Conditions for an energy difference from 2-RDM bounds: 8 electrons in 6 orbitals of the molecule C1=NOC1

The molecule C₂H₃NO (SMILES C1=NOC1, with its heavy atoms numbered from the left). Bond lengths in Å: C1–N 1.29; N–O 1.40. We keep 8 electrons in 6 delocalized RHF/6-31G orbitals, named by their main parts, and freeze the other 22. Filled in the mean field: 1 = σ(N–O) + sp(O), 2 = σ(N–O) − sp(O) + sp(N), 3 = σ(N–O) − sp(N), 4 = π(C1–N). Empty: 5 = π*(C1–N), 6 = σ*(N–O).

H = Σ h_pq E_pq + ½ Σ (pq|rs)(E_pq E_rs − δ_qr E_ps), where E_pq = a_p†a_q + b_p†b_q, and a and b annihilate up and down electrons. Our bounds are for this finite model, defined by these rounded integrals, with h_pq = h_qp, (pq|rs) = (qp|rs) = (rs|pq) and all others zero. Repulsion integrals under 15 were replaced by their mean field. All energies are in millihartree.
h11 = −4613, h22 = −3926, h33 = −3760, h44 = −3221, h55 = −2947, h66 = −3687, h12 = −189, h13 = −146, h16 = 48, h23 = −3, h26 = −280, h36 = 32, h45 = 655
(11|11) = 760, (11|22) = 600, (11|33) = 477, (11|44) = 360, (11|55) = 374, (11|66) = 658, (22|22) = 617, (22|33) = 491, (22|44) = 351, (22|55) = 368, (22|66) = 573, (33|33) = 605, (33|44) = 434, (33|55) = 442, (33|66) = 560, (44|44) = 495, (44|55) = 499, (44|66) = 437, (55|55) = 525, (55|66) = 451, (66|66) = 709
(12|12) = 124, (13|13) = 41, (16|16) = 122, (23|23) = 137, (24|24) = 22, (25|25) = 28, (26|26) = 87, (34|34) = 23, (35|35) = 26, (36|36) = 100, (45|45) = 160, (46|46) = 15, (56|56) = 18
(11|12) = −25, (11|13) = 58, (11|16) = −103, (11|23) = 76, (11|26) = 34, (11|36) = −87, (11|45) = −94, (22|12) = −47, (22|16) = −16, (22|23) = 64, (22|36) = −63, (22|45) = −99, (33|12) = 66, (33|16) = 30, (33|23) = −88, (33|26) = 38, (33|36) = 58, (33|45) = −139, (44|12) = 75, (44|16) = 50, (44|23) = −62, (44|26) = 60, (44|36) = 59, (44|45) = −38, (55|12) = 73, (55|16) = 49, (55|23) = −60, (55|26) = 61, (55|36) = 53, (55|45) = −25, (66|12) = 54, (66|13) = 55, (66|16) = −16, (66|26) = 59, (66|45) = −134
(12|13) = 18, (12|16) = 63, (12|23) = −87, (12|26) = 72, (12|36) = 50, (12|45) = −43, (13|16) = −31, (13|23) = 21, (14|25) = −15, (16|23) = −55, (16|26) = 50, (16|36) = 65, (16|45) = −35, (23|26) = −62, (23|36) = −78, (23|45) = 48, (24|25) = −23, (24|34) = −16, (24|35) = 18, (25|34) = 17, (25|35) = −20, (26|36) = 38, (26|45) = −42, (34|35) = −24, (36|45) = −27, (46|56) = −16

Let Δ be the energy of the lowest triplet with 8 electrons less that of the lowest singlet with 8, which is a spin gap within these orbitals. The difference of two lower bounds only estimates Δ. A rigorous window takes each lower bound against the other state's upper bound, so its width is the sum of the two gaps. Which conditions narrow it? The variational 2-RDM (two-electron reduced density matrix) lower bound, or bootstrap, is a semidefinite program. Its unknowns are the one- and two-body moments (expectation values), and it minimizes ⟨H⟩ under conditions that the true state meets. The moments that it finds, the minimizer, need not be those of any state. They can be taken real, and averaged over spin rotations and the changes of orbitals' signs that leave H unchanged. For an open shell, averaging over rotations makes the program smaller but the bound weaker. We start with the sum rules ⟨N⟩ = 8, ⟨E_pq N⟩ = 8⟨E_pq⟩ and ⟨S²⟩ = 0 for the singlet, or ⟨N⟩ = 8, ⟨E_pq N⟩ = 8⟨E_pq⟩ and ⟨S²⟩ = 2 for the triplet, and with ⟨O†O⟩ ≥ 0 for every O that removes two electrons (the P condition), adds two (Q) or moves one (G). At each step we try further conditions, going on to larger ones, up to a limit, if none gains much. We shortlist them by their results, and from that list keep for both states the cheapest that narrows the window at least three quarters as much as the best. Where a cost differs between the states we give the larger.

For orbital 1, say, n1 = E11, m1 = 2 − n1, q1 = n1 − 1, S1 is its spin, and z1 and s1 project on zero and single occupation. Numbers are computed in floating point unless they are called proved. Proved bounds are rounded outwards. Unproved energies and gains can be off by 1 in their last digit, as we round them so that they add up. Working uses the printed numbers, an expectation value given without working uses the unrounded moments, and a 0 may be a small number rounded.

The upper bounds come from trial states. Their main configurations are given as the number of electrons in each orbital, with their weights rounded down.
With 8 electrons, the lowest singlet eigenvector is at −18473.700, with 222200 94.0%, 222020 3.8%, 220202 0.51%, 121202 0.30%, 202202 0.23%, 022202 0.22%.
With 8 electrons, the lowest triplet eigenvector is at −18246.629, with 222110 98.2%, 220112 0.53%, 121112 0.33%, 202112 0.26%, 022112 0.24%, 112112 0.16%.
They put Δ at 227.071.

Step 1. P, Q and G leave gaps of 1.699 and 25.512. So the difference of the two lower bounds has an error of −23.813, and the window on Δ has width 27.211.

We look at the singlet. We show a few of the moments, rounded, in units of 10⁻⁴. We mostly pick ones that differ a lot from the trial state's, or that a test below depends on.
moment | meaning | trial state | minimizer
z4 | π(C1–N) empty | 390 | 395
m2n5 | holes in orbital 2 times electrons in π*(C1–N) | 50 | 94
m3n5 | holes in orbital 3 times electrons in π*(C1–N) | 47 | 101
n5n6 | electrons in π*(C1–N) times electrons in σ*(N–O) | 67 | 170
S4·S5 | spin correlation of π(C1–N) and π*(C1–N) | −27 | −30
E63² | a pair from orbital 3 to σ*(N–O) | −1454 | −1556
E62E54 | electrons from orbital 2 to σ*(N–O) and from π(C1–N) to π*(C1–N) | 879 | 1115
Against the trial state, the minimizer changes the terms of H that move no electrons by +2.50. Among the others, it saves most on moving two electrons from orbital 2 and π(C1–N) to π*(C1–N) and σ*(N–O) (−1.99), then a pair from orbital 3 to σ*(N–O) (−1.02).

To find the numbered tests, we scan thousands of simple inequalities at the minimizer, and pick a few that it breaks, favouring short ones with a large estimated gain.

(1) The spin of π*(C1–N) can couple to π(C1–N) only while that holds one electron, and S4·S5 is −¾ in a singlet and ¼ in a triplet. So S4·S5 ≥ −¾ s4.
⟨¾ s4 + S4·S5⟩ = ¾(35) + (−30) = −3.75, which is impossible. The trial state gives 0.

We look at the triplet. The unit is now 10⁻³.
moment | meaning | trial state | minimizer
s4 | π(C1–N) singly occupied | 1000 | 331
s5 | π*(C1–N) singly occupied | 1000 | 359
q4q5 | excess electrons in π(C1–N) times excess electrons in π*(C1–N) | 0 | −646
S5·S6 | spin correlation of π*(C1–N) and σ*(N–O) | 0 | 82
E54² | a pair from π(C1–N) to π*(C1–N) | 0 | −252
Against the trial state, the minimizer changes the terms of H that move no electrons by +37.53. Among the others, it saves most on moving a pair from π(C1–N) to π*(C1–N) (−40.37).

Erdahl's T2 condition is ⟨O†O + OO†⟩ ≥ 0 for any sum O of products of a creator followed by two annihilators. The three-body terms cancel.
(2) This tests the amplitude for moving an electron from orbital 1 to orbital 3 with the T2 operators u = E53a6, v = E56a1 and w = E56a2, writing (u,v) for ⟨u†v + vu†⟩.
(u,u) = ⟨½ m3 + ½ n6 + ½ m3q5 − ½ m3n6 − ½ q5n6 − 2 S3·S5⟩ = ½(338) + ½(354) + ½(3) − ½(361) − ½(18) − 2(83) = −8, which is already impossible
(v,v) = ⟨½ m1 + ½ n6 + ½ m1q5 − ½ m1n6 − ½ q5n6 − 2 S5·S6⟩ = ½(16) + ½(354) + ½(2) − ½(30) − ½(18) − 2(82) = −2, which is already impossible
(w,w) = ⟨½ m2 + ½ n6 + ½ m2q5 − ½ m2n6 − ½ q5n6 − 2 S5·S6⟩ = ½(29) + ½(354) + ½(7) − ½(51) − ½(18) − 2(82) = −3.5, which is already impossible
(u,v) = ⟨−½ E51E35 + ½ E61E36⟩ = −½(2) + ½(17) = 7.5
(u,w) = ⟨−½ E52E35 + ½ E62E36⟩ = −½(1) + ½(15) = 7
(v,w) = ⟨−½ E21 − ½ E21q5 + ½ E21n6⟩ = −½(−12) − ½(−2) + ½(−27) = −6.5
For O = u − v − w, (O,O) = −8 + (−2) + (−3.5) − 2(7.5) − 2(7) + 2(−6.5) = −55.5, which is impossible. The trial state gives 15.8. Mixing in 55.5/71.3 ≈ 78% of the trial state would repair it, so alone it can close at most that much of the gap.

(3) X = q4 + q5, the electrons in π(C1–N) and π*(C1–N) less 2, takes integer values, so X² ≥ X.
⟨X⟩ = ⟨q4 + q5⟩ = 617 + (−587) = 30
⟨X²⟩ = ⟨2 − s4 − s5 + 2 q4q5⟩ = 2000 − 331 − 359 + 2(−646) = 18
⟨½X(X − 1)⟩ = ½(18) − ½(30) = −6, which is impossible. The trial state gives 0.1.

T2′ extends T2 by letting each of its two squares add its own single annihilators, on any of the same orbitals, to O. Braces limit O to some orbitals. Three sets in braces give the orbitals for each of O's three factors. We can ask that a few orbitals have a positive reduced density matrix, with only the electron numbers and spins that the other orbitals can complete. Its higher moments are new unknowns, shared with any other condition on those orbitals.
A condition's cost is its number of Lagrange multipliers: one for an equation or inequality, and r(r + 1)/2 for each spin block with r rows, which makes 2034 for P, Q and G. Its gain is the rise in the bound when we add it and solve again.
To search for good orbitals for a type of condition, we estimate the gains of many choices for one state, solve with up to three of the most promising, and list the best for that state. Other candidates may just take the orbitals of a numbered test. In all we solve with 11 conditions, and list 6.
condition | cost | singlet's gain | triplet's gain | error | width
(2) alone | 1 | 0.000 | 2.107 | −21.706 | 25.104
density matrix of {4,5} | 15 | 0.053 | 0.593 | −23.273 | 26.565
T2′ on {4,6} | 81 | 0.000 | 0.182 | −23.631 | 27.029
density matrix of {2,3,6} | 91 | 0.225 | 0.999 | −23.039 | 25.987
density matrix of {4,5,6} | 91 | 0.176 | 22.114 | −1.875 | 4.921
T2 on {4,5}†{2,6}{1,2,3} | 308 | 0.012 | 5.328 | −18.497 | 21.871
We keep the density matrix of {4,5,6}, and the gaps become 1.523 and 3.398.

Step 2. The triplet has the larger gap. The unit is now 10⁻⁴.
moment | meaning | trial state | minimizer
q4 | excess electrons in π(C1–N) | 1 | 134
s4 | π(C1–N) singly occupied | 9999 | 9853
S3·S5 | spin correlation of orbital 3 and π*(C1–N) | 0 | 34
E63² | a pair from orbital 3 to σ*(N–O) | −1444 | −1675
E51E35 | electrons from orbital 1 to π*(C1–N) and from π*(C1–N) to orbital 3 | 58 | 0

T1 is like T2, but for products of three annihilators. The negative eigenvalues of the whole T1 matrix, over spin orbitals, add up to −227 in those units, with most weight on products of the orbitals 356 (17%), 346 (13%), 556 (8%) and 146 (7%). Those of T2 add up to −1422, led by 6†36 (5%), 6†66 (5%), 5†56 (4%) and 6†26 (3%).

(4) This tests the amplitude for moving an electron from orbital 1 to orbital 3 with the T2 operators u = E51a6, v = E52a6 and w = E53a6.
(u,u) = ⟨½ m1 + ½ n6 + ½ m1q5 − ½ m1n6 − ½ q5n6 − 2 S1·S5⟩ = 195
(v,v) = ⟨½ m2 + ½ n6 + ½ m2q5 − ½ m2n6 − ½ q5n6 − 2 S2·S5⟩ = 194
(w,w) = ⟨½ m3 + ½ n6 + ½ m3q5 − ½ m3n6 − ½ q5n6 − 2 S3·S5⟩ = 89
(u,v) = ⟨½ E21n6 + E51E25⟩ = −95
(u,w) = ⟨½ E31n6 + E51E35⟩ = −135
(v,w) = ⟨½ E32n6 + E52E35⟩ = −114
For O = u + v + w, (O,O) = 195 + 194 + 89 + 2(−95) + 2(−135) + 2(−114) = −210, which is impossible. The trial state gives 58. So alone it can close at most 210/268 ≈ 78% of the gap.

(5) The spin of π*(C1–N) can couple to orbital 3 only while that holds one electron. So S3·S5 ≤ ¼ s3.
⟨¼ s3 − S3·S5⟩ = ¼(82) − 34 = −13.5, which is impossible. The trial state gives 12.3. So alone it can close at most 13.5/25.8 ≈ 52% of the gap.

Doublet or quartet limits O to that spin.
We solve with 14 conditions, and list 7.
condition | cost | singlet's gain | triplet's gain | error | width
(4) alone | 1 | 0.000 | 0.433 | −1.442 | 4.488
(5) alone | 1 | 0.000 | 0.086 | −1.789 | 4.835
quartet T1 on {1,2,3,4,5} | 55 | 0.000 | 0.000 | −1.875 | 4.921
T2′ on {3,6} | 81 | 0.000 | 0.026 | −1.849 | 4.895
density matrix of {1,3,5} | 91 | 0.075 | 1.014 | −0.936 | 3.832
quartet T1 | 210 | 0.000 | 0.000 | −1.875 | 4.921
T2 on {1,2,3}†{5}{1,2,3} | 216 | 0.004 | 0.658 | −1.221 | 4.259
We keep the density matrix of {1,3,5}, and the gaps become 1.448 and 2.384.

Step 3. The triplet has the larger gap.
moment | meaning | trial state | minimizer
q4 | excess electrons in π(C1–N) | 1 | 98
s4 | π(C1–N) singly occupied | 9999 | 9892
q4n6 | excess electrons in π(C1–N) times electrons in σ*(N–O) | 0 | 149
S3·S4 | spin correlation of orbital 3 and π(C1–N) | 0 | 29
E63² | a pair from orbital 3 to σ*(N–O) | −1444 | −1571

(6) The spin of π(C1–N) can couple to orbital 3 only while that holds one electron. So S3·S4 ≤ ¼ s3.
⟨¼ s3 − S3·S4⟩ = ¼(75) − 29 = −10.25, which is impossible. The trial state gives 12.3.

(7) This tests the amplitude for moving an electron from orbital 1 to orbital 3 with the T2 operators u = E41a6, v = E42a6 and w = E43a6.
(u,u) = ⟨½ m1 + ½ n6 + ½ m1q4 − ½ m1n6 − ½ q4n6 − 2 S1·S4⟩ = 54
(v,v) = ⟨½ m2 + ½ n6 + ½ m2q4 − ½ m2n6 − ½ q4n6 − 2 S2·S4⟩ = 86
(w,w) = ⟨½ m3 + ½ n6 + ½ m3q4 − ½ m3n6 − ½ q4n6 − 2 S3·S4⟩ = 14
(u,v) = ⟨½ E21n6 + E41E24⟩ = −56
(u,w) = ⟨½ E31n6 + E41E34⟩ = −91
(v,w) = ⟨½ E32n6 + E42E34⟩ = −81
For O = u + v + w, (O,O) = 54 + 86 + 14 + 2(−56) + 2(−91) + 2(−81) = −302, which is impossible. The trial state gives 58. So alone it can close at most 302/360 ≈ 84% of the gap.

We solve with 22 conditions, and list 11. From a long list like this one we also drop some at random, but never the best of all for that state.
condition | cost | singlet's gain | triplet's gain | error | width
(7) alone | 1 | 0.000 | 0.471 | −0.465 | 3.361
(7) with any coefficients | 6 | 0.000 | 0.506 | −0.430 | 3.326
density matrix of {3,4} | 15 | 0.000 | 0.045 | −0.891 | 3.787
T2 on {4}†{6}{1,2,3} | 27 | 0.000 | 0.509 | −0.427 | 3.323
(6) for every choice of orbitals | 30 | 0.000 | 0.072 | −0.864 | 3.760
T1 on {1,2,3} | 37 | 0.000 | 0.000 | −0.936 | 3.832
T1 on {6}{3,4}{1,2,3,5} | 148 | 0.000 | 0.495 | −0.441 | 3.337
T2 on {1,2,3}†{4}{1,2,3} | 216 | 0.001 | 0.566 | −0.371 | 3.265
T2 on {1,2,3}†{2,3}{2,3,6} | 345 | 0.130 | 0.003 | −1.063 | 3.699
quartet T2 on {1,2,3,6}†{1,3,4,6}{2,3,4,6} | 820 | 0.276 | 0.034 | −1.178 | 3.522
T1 on {1,2,3,4,6} | 875 | 0.234 | 0.747 | −0.423 | 2.851
We keep T1 on {1,2,3,4,6}, and the gaps become 1.214 and 1.637.

For comparison, P, Q and G would leave 0.885 and 18.551 with all of T1 at a cost of 2695, or 0.047 and 15.350 with all of T2′ at a cost of 30201.

For the member of the multiplet with Sz = S, which S₊ annihilates, instead of the average over rotations, P, Q and G alone would cost 5772 and leave an energy gap of 0.094 for the triplet.

For the conditions that we kept, the Lagrange multipliers write H as a constant plus terms with nonnegative expectation values (a sum-of-squares certificate, too long to print). Rounding them and the trial states, checking in exact arithmetic and rounding the result outwards proves −18474.915 ≤ E(singlet) ≤ −18473.700 and −18248.266 ≤ E(triplet) ≤ −18246.628.
So 225.434 ≤ Δ ≤ 228.287.